Quantum Max Cut on a graph with 6 vertices and 8 edges, with weights

On 6 qubits, hᵢⱼ = (1 − SWAPᵢⱼ)/2 projects on a singlet. Bound the top eigenvalue λ of Σ w hᵢⱼ over the 8 edges:
w = 3 on 1–2, 2–3, 4–5, 4–6
w = 2 on 1–4, 2–6, 3–4
w = 1 on 5–6

Bounds are rounded outwards (lower ones down, upper ones up). Percentages come from the printed bounds, and the share of λ that the matching achieves is rounded down.

Any state's score bounds λ from below. A maximum cut, {1,3,5,6} | {2,4}, misses 5–6, and scores 18/2 as a product state. Singlets on the matching 2–3, 4–5 leave 1/4 on the other edges, and score 6 + 13/4 = 9.25.

From above, a star of d edges has Σh ≤ (d+1)/2, so the positive parts of 2⟨h⟩ − 1 form a fractional matching. Its dual, yᵢ + yⱼ ≥ w with y = 3 on {2}, 5/2 on {4} and 1/2 on {5,6} (0 elsewhere), gives λ ≤ (19 + 6.5)/2 = 12.75.

Squares of Hermitian operators are nonnegative, and expand by h² = h and {hᵢⱼ, hᵢₖ} = (hᵢⱼ + hᵢₖ − hⱼₖ)/2.
  (9 − 5(h₁₂ + h₂₃) − 3h₂₆)² = 81 − 45(h₁₂ + h₂₃) − 30h₂₆ − 12.5h₁₃ − 7.5(h₁₆ + h₃₆), weight 8
  (6 − 2(h₁₄ + h₃₄) − 3(h₄₅ + h₄₆))² = 36 − 12(h₁₄ + h₃₄) − 16.5(h₄₅ + h₄₆) − 2h₁₃ − 3(h₁₅ + h₁₆ + h₃₅ + h₃₆) − 4.5h₅₆, weight 20
  (3 − 2(h₄₅ + h₄₆ + h₅₆))² = 9 − 6(h₄₅ + h₄₆ + h₅₆), weight 5
The weighted sum is ≥ 0, with constant 8×81 + 20×36 + 5×9 = 1413. Dropping non-edges, each coefficient of −h should reach 120w:
  1–2, 2–3: 8×45 = 360
  1–4, 3–4: 20×12 = 240
  2–6: 8×30 = 240
  4–5: 20×16.5 + 5×6 = 360
  4–6: 20×16.5 + 5×6 = 360
  5–6: 20×4.5 + 5×6 = 120
So λ ≤ 1413/120 = 11.775.

Diagonalization certifies 11.63807 ≤ λ ≤ 11.63808. Measured from the lower end, the stars are 9.6% off and these squares 1.2%. At level k of a hierarchy, a semidefinite program finds the best sum of squares of degree-k polynomials in Paulis or swaps:
  Pauli level 1 (11 moments): λ ≤ 17.5001, 50% off
  swap level 1 (38 moments): λ ≤ 11.6500, 0.10% off
  Pauli level 2 (38 moments): λ ≤ 11.63886, 0.0068% off
  swap level 2 (47 moments, 0.1 s): λ ≤ 11.63808, <0.001% off

Uncertified ⟨h⟩ at swap level 1 (in brackets, the top eigenstate), for one edge of each symmetry class: 0.70 (0.70) on 1–2, 0.55 (0.55) on 1–4, 0.58 (0.58) on 2–6, 0.67 (0.67) on 4–5, 0.69 (0.68) on 4–6, 0.02 (0.02) on 5–6.

Total spin 3 scores 0. For each lower total spin S, the top eigenvalue, and its bound from swap level 1 with ⟨hS²⟩ = S(S+1)⟨h⟩ imposed:
  S = 2, irrep [5,1], dimension 6 − 1 = 5: x/2 ≈ 6.969, where x³ − 30x² + 285x − 852 = 0; bound 6.970
  S = 1, irrep [4,2], dimension 15 − 6 = 9: 11.638; bound 11.645
  S = 0, irrep [3,3], dimension 20 − 15 = 5: x/2 ≈ 10.806, where x³ − 48x² + 708x − 2976 = 0; bound 10.806
Only S = 1 has a bound reaching λ.

By the printed squares alone, the matching achieves 9.25/11.775 ≥ 78.5% of λ.